A lower bound worked in full for acetaldehyde oxide (CH₃CHOO) with C1–H3 at 1.6 Å, (4e, 4o)

The model geometry is Cs, with these bond lengths in Å: C1–C2 1.47; C2–O1 1.26; O1–O2 1.32; C1–H1, C1–H2 1.10; C1–H3 1.09; C2–H4 1.09. Angles: O1–C2–C1 120°, O2–O1–C2 118°, H4–C2–C1 126°, H3–C1–C2 112°, H1–C1–C2 109°. Dihedrals: H1–C1–C2–O1 57°, O2–O1–C2–C1 0°, O1–C2–C1–H3 180°, H4–C2–C1–H3 0°. From there C1–H3 is set to 1.6 Å, the pieces moving rigidly. H is the Coulomb Hamiltonian of 4 electrons in the 4 natural orbitals of a ¹A′ CASSCF/6-31G solution, with 14 inner orbitals (12 a′, 2 a″) kept full.

Orbitals (Cs labels; main atomic weights):
1 (a′): σ(C1–H3); H3 1s 48%, C1 2p 44%
2 (a″): mixed; O1 2p 53%, C2 2p 37%
3 (a″): π*(C2–O1); C2 2p 59%, O1 2p 30%
4 (a′): σ*(C1–H3); H3 1s 52%, C1 2p 38%

With E_pq = Σ_σ a†_pσ a_qσ, and leaving out the constant energy of the nuclei and inner orbitals, H = Σ h_pq E_pq + ½ Σ (pq|rs)(E_pq E_rs − δ_qr E_ps). The integrals below, rounded to whole millihartrees (mEh), define this finite model, whose lower bounds say nothing about the continuum. Those not related to them by permutation symmetry are zero.
h₁₁ = −1420, h₂₂ = −1445, h₃₃ = −1153, h₄₄ = −1060, h₁₄ = 72, h₂₃ = −21
(11|11) = 523, (22|22) = 521, (33|33) = 527, (44|44) = 564, (11|22) = 198, (11|33) = 220, (11|44) = 528, (22|33) = 508, (22|44) = 200, (33|44) = 223
(12|12) = 1, (13|13) = 1, (14|14) = 167, (23|23) = 170, (34|34) = 1
(11|14) = 10, (11|23) = −37, (13|34) = −1, (14|22) = −41, (14|23) = 8, (14|33) = −47, (14|44) = 10, (22|23) = 78, (23|33) = 29, (23|44) = −37

Enclose its lowest singlet energy E by a trial state and a certificate short enough to check.

Energy bounds are rounded outwards (lower ones down, upper ones up), and floors on eigenvalues and the certificate's constant are rounded down. Gaps come from the printed energies.

The determinant Φ with occupations |2200⟩ has E₀ = 2h₁₁ + 2h₂₂ + (11|11) + (22|22) + 4(11|22) − 2(12|12) = −3896. These orthogonal functions have its spin:
E₃₂²Φ/2, with coupling to Φ (23|23) = 170, lies −2h₂₂ + 2h₃₃ − (22|22) + (33|33) − 4(11|22) + 4(11|33) + 2(12|12) − 2(13|13) = 678 above it
E₄₁²Φ/2, with coupling to Φ (14|14) = 167, lies −2h₁₁ + 2h₄₄ − (11|11) + (44|44) − 4(11|22) + 4(22|44) + 2(12|12) = 771 above it
E₃₁²E₄₂²Φ/4, with coupling to Φ 0
On Φ and these, H − E₀ has the lower triangle [0; 170, 678; 167, 0, 771; 0, 167, 170, 1451]. The coefficients 1, −0.24, −0.21, 0.05 give E ≤ −3896 − 82.6366/1.1042 ≤ −3970.83. Full CI, which is numerically exact, gives E ≤ −3970.945, so the correlation energy E₀ − E is 74.945 mEh.

On 4 electrons, H is a sum over pairs of K = (h + h′)/3 + v, where h and h′ act on the pair's two electrons and v is their repulsion. A singlet has on average 3 singlet and 3 triplet pairs. Each costs at least K's lowest eigenvalue for its spin (the D condition). The normalized pair 11 has 2×(−1420)/3 + 523 = −423.7, and 12 has (−1420 − 1445)/3 + 198 ± 1. Here are K's blocks, as rounded lower triangles, each with a floor on its eigenvalues that was proved by exact elimination.
Singlet 11, 14, 22, 23, 33, 44: [−423.7; 48.1, −131.7; 1.0, 0, −442.3; 0, 0, 100.4, −188.0; 1.0, −1.4, 170.0, 31.1, −241.7; 167.0, 48.1, 0, 0, 1.0, −142.7] ≥ −554.1
Singlet 12, 13, 24, 34: [−756.0; −44.0, −636.7; −17.0, 8.0, −635.0; 8.0, −24.0, −44.0, −513.7] ≥ −772.0
Triplet 12, 13, 24, 34: [−758.0; −44.0, −638.7; 17.0, −8.0, −635.0; −8.0, 22.0, −44.0, −515.7] ≥ −773.9
Triplet 14: at least −465.7
Triplet 23: −528.0
So E ≥ −3×772.0 − 3×773.9 = −4637.7, a gap of 890% of the correlation energy.

Holes give the Q condition. The full shell has the Fock elements F₁₁ = −1420 + 523 + 2×198 − 1 + 2×220 − 1 + 2×528 − 167 = 826, F₂₂ = −1445 + 521 + 2×198 − 1 + 2×508 − 170 + 2×200 = 717, F₃₃ = −1153 + 527 + 2×220 − 1 + 2×508 − 170 + 2×223 − 1 = 1104, F₄₄ = −1060 + 564 + 2×528 − 167 + 2×200 + 2×223 − 1 = 1238, F₁₄ = −83 and F₂₃ = −62, and the energy tr(h + F) = −1193. Its 4 holes have −F for h and the same repulsion, and form 3 singlet and 3 triplet pairs.
Singlet 11, 14, 22, 23, 33, 44: [−27.7; 53.3, 7.0; 1.0, 0, 43.0; 0, 0, 139.5, 71.0; 1.0, −1.4, 170.0, 70.2, −209.0; 167.0, 53.3, 0, 0, 1.0, −261.3] ≥ −349.9
Singlet 12, 13, 24, 34: [−315.3; −16.3, −422.3; −13.3, 8.0, −451.7; 8.0, −20.3, −16.3, −556.7] ≥ −561.9
Triplet 12, 13, 24, 34: [−317.3; −16.3, −424.3; 13.3, −8.0, −451.7; −8.0, 18.3, −16.3, −558.7] ≥ −563.3
Triplet 14: −327.0
Triplet 23: −269.0
So E ≥ −1193 − 3×561.9 − 3×563.3 = −4568.6, a gap of 797%.

Subtracting squares first does better. Let γ_pq = ⟨E_pq⟩ and Γ_pq,rs = Σ_στ ⟨a†_pσ a†_qτ a_sτ a_rσ⟩ = Γ_qp,sr = Γ_rs,pq in a real state, so that ⟨H⟩ = Σ h_pq γ_pq + ½ Σ (pr|qs) Γ_pq,rs. ‖B‖² is ⟨B†B⟩ summed over any spin components, and P†_pq = a†_p↑a†_q↓ + a†_q↑a†_p↓ (one term if p = q).
s₁ = ‖P†₁₁ + 0.26P†₁₄ + 0.21P†₄₄‖² = 1.1793 − 1.0676γ₁₁ − 0.1117γ₄₄ − 0.6292γ₁₄ + 0.5Γ₁₁,₁₁ + 0.0676Γ₁₄,₁₄ + 0.0676Γ₁₄,₄₁ + 0.02205Γ₄₄,₄₄ + 0.52Γ₁₁,₁₄ + 0.21Γ₁₁,₄₄ + 0.1092Γ₁₄,₄₄
s₂ = ‖P†₂₃ + 0.56P†₂₂ + 0.14P†₃₃‖² = 2.3332 − 1.3136γ₂₂ − 1.0196γ₃₃ − 1.4γ₂₃ + 0.1568Γ₂₂,₂₂ + Γ₂₃,₂₃ + Γ₂₃,₃₂ + 0.0098Γ₃₃,₃₃ + 1.12Γ₂₂,₂₃ + 0.0784Γ₂₂,₃₃ + 0.28Γ₂₃,₃₃
s₃ = ‖P†₂₂ + 0.24P†₃₃ − 0.01P†₄₄‖² = 1.0577 − γ₂₂ − 0.0576γ₃₃ − 0.0001γ₄₄ + 0.5Γ₂₂,₂₂ + 0.0288Γ₃₃,₃₃ + 0.00005Γ₄₄,₄₄ + 0.24Γ₂₂,₃₃ − 0.01Γ₂₂,₄₄ − 0.0024Γ₃₃,₄₄
s₄ = ‖P†₁₄ − 0.25P†₁₁ − 0.05P†₄₄‖² = 2.065 − 1.0625γ₁₁ − 1.0025γ₄₄ + 0.6γ₁₄ + 0.03125Γ₁₁,₁₁ + Γ₁₄,₁₄ + Γ₁₄,₄₁ + 0.00125Γ₄₄,₄₄ − 0.5Γ₁₁,₁₄ + 0.0125Γ₁₁,₄₄ − 0.1Γ₁₄,₄₄
s₅ = ‖E₁₄ + 0.21E₄₁ + 0.06E₂₃ + 0.06E₃₂‖² = 0.0441γ₁₁ + 0.0036γ₂₂ + 0.0036γ₃₃ + γ₄₄ + 1.0441Γ₁₄,₄₁ + 0.0072Γ₂₃,₃₂ + 0.42Γ₁₁,₄₄ + 0.1452Γ₁₂,₄₃ + 0.1452Γ₁₃,₄₂ + 0.0072Γ₂₂,₃₃
s₆ = ‖E₁₄ + 0.21E₄₁ − 0.14E₃₃‖² = 0.0441γ₁₁ + 0.0196γ₃₃ + γ₄₄ + 1.0441Γ₁₄,₄₁ + 0.0196Γ₃₃,₃₃ + 0.42Γ₁₁,₄₄ − 0.3388Γ₁₃,₄₃

In ⟨H⟩ − 233s₁ − 188.8s₂ − 319.2s₃ − 71.5s₄ − 108s₅ − 33s₆, these coefficients change:
constant: −1.1793×233 − 2.3332×188.8 − 1.0577×319.2 − 2.065×71.5 ≥ −1200.56
γ₁₁: −1420 + 1.0676×233 + 1.0625×71.5 − 0.0441×108 − 0.0441×33 ≈ −1101.5
γ₂₂: −1445 + 1.3136×188.8 + 319.2 − 0.0036×108 ≈ −878.18
γ₃₃: −1153 + 1.0196×188.8 + 0.0576×319.2 − 0.0036×108 − 0.0196×33 ≈ −943.15
γ₄₄: −1060 + 0.1117×233 + 0.0001×319.2 + 1.0025×71.5 − 108 − 33 ≈ −1103.26
γ₁₄: 144 + 0.6292×233 − 0.6×71.5 ≈ 247.7
γ₂₃: −42 + 1.4×188.8 = 222.32
Γ₁₁,₁₁: 261.5 − 0.5×233 − 0.03125×71.5 ≈ 142.77
Γ₁₄,₁₄: 528 − 0.0676×233 − 71.5 ≈ 440.75
Γ₁₄,₄₁: 167 − 0.0676×233 − 71.5 − 1.0441×108 − 1.0441×33 ≈ −67.47
Γ₂₂,₂₂: 260.5 − 0.1568×188.8 − 0.5×319.2 ≈ 71.3
Γ₂₃,₂₃: 508 − 188.8 = 319.2
Γ₂₃,₃₂: 170 − 188.8 − 0.0072×108 ≈ −19.58
Γ₃₃,₃₃: 263.5 − 0.0098×188.8 − 0.0288×319.2 − 0.0196×33 = 251.81
Γ₄₄,₄₄: 282 − 0.02205×233 − 0.00005×319.2 − 0.00125×71.5 ≈ 276.76
Γ₁₁,₁₄: 20 − 0.52×233 + 0.5×71.5 = −65.41
Γ₁₁,₄₄: 167 − 0.21×233 − 0.0125×71.5 − 0.42×108 − 0.42×33 ≈ 57.96
Γ₁₂,₄₃: 16 − 0.1452×108 ≈ 0.32
Γ₁₃,₄₂: 16 − 0.1452×108 ≈ 0.32
Γ₁₃,₄₃: −94 + 0.3388×33 ≈ −82.82
Γ₁₄,₄₄: 20 − 0.1092×233 + 0.1×71.5 ≈ 1.71
Γ₂₂,₂₃: 156 − 1.12×188.8 ≈ −55.46
Γ₂₂,₃₃: 170 − 0.0784×188.8 − 0.24×319.2 − 0.0072×108 ≈ 77.81
Γ₂₂,₄₄: 0.01×319.2 ≈ 3.19
Γ₂₃,₃₃: 58 − 0.28×188.8 ≈ 5.14
Γ₃₃,₄₄: 1 + 0.0024×319.2 ≈ 1.77
Sharing each, unrounded, among its equal moments gives new integrals, and a new K.
Singlet 11, 14, 22, 23, 33, 44: [−448.80; 12.13, −361.64; 1.00, 0, −442.86; 0, 0, 13.19, −307.49; 1.00, −1.41, 77.81, 56.03, −125.15; 57.96, 59.59, 3.19, 0, 1.77, −181.99] ≥ −461.08
Singlet 12, 13, 24, 34: [−460.89; 0.05, −460.55; 0.28, 0.16, −460.48; 0.16, −1.13, 0.05, −458.14] ≥ −461.07
Triplet 12, 13, 24, 34: [−462.89; 0.05, −462.55; −0.28, −0.16, −460.48; −0.16, −0.87, 0.05, −460.14] ≥ −462.94
Triplet 14: at least −226.71
Triplet 23: at least −268.34
So E ≥ −1200.56 − 3×461.08 − 3×462.94 = −3972.62, a gap of 2.2%, and with the short trial state −3972.62 ≤ E ≤ −3970.83.

What each square buys, with the weights optimized afresh each time:
square | E ≥ with those up to it | E ≥ with all but it
s₁ | −4401 | −4208
s₂ | −4224 | −4222
s₃ | −4047.6 | −4122.8
s₄ | −3988.3 | −4015.6
s₅ | −3974.0 | −3985.8
s₆ | −3972.6 | −3974.0

A semidefinite program over all squares of aa, a†a† and a†a (DQG) certifies −3970.978 (a gap of 0.044%, in 0.02 s). Adding T1 and T2′, the sums of two squares of cubic operators whose three-electron terms cancel, gives −3970.946 (within 0.002 mEh).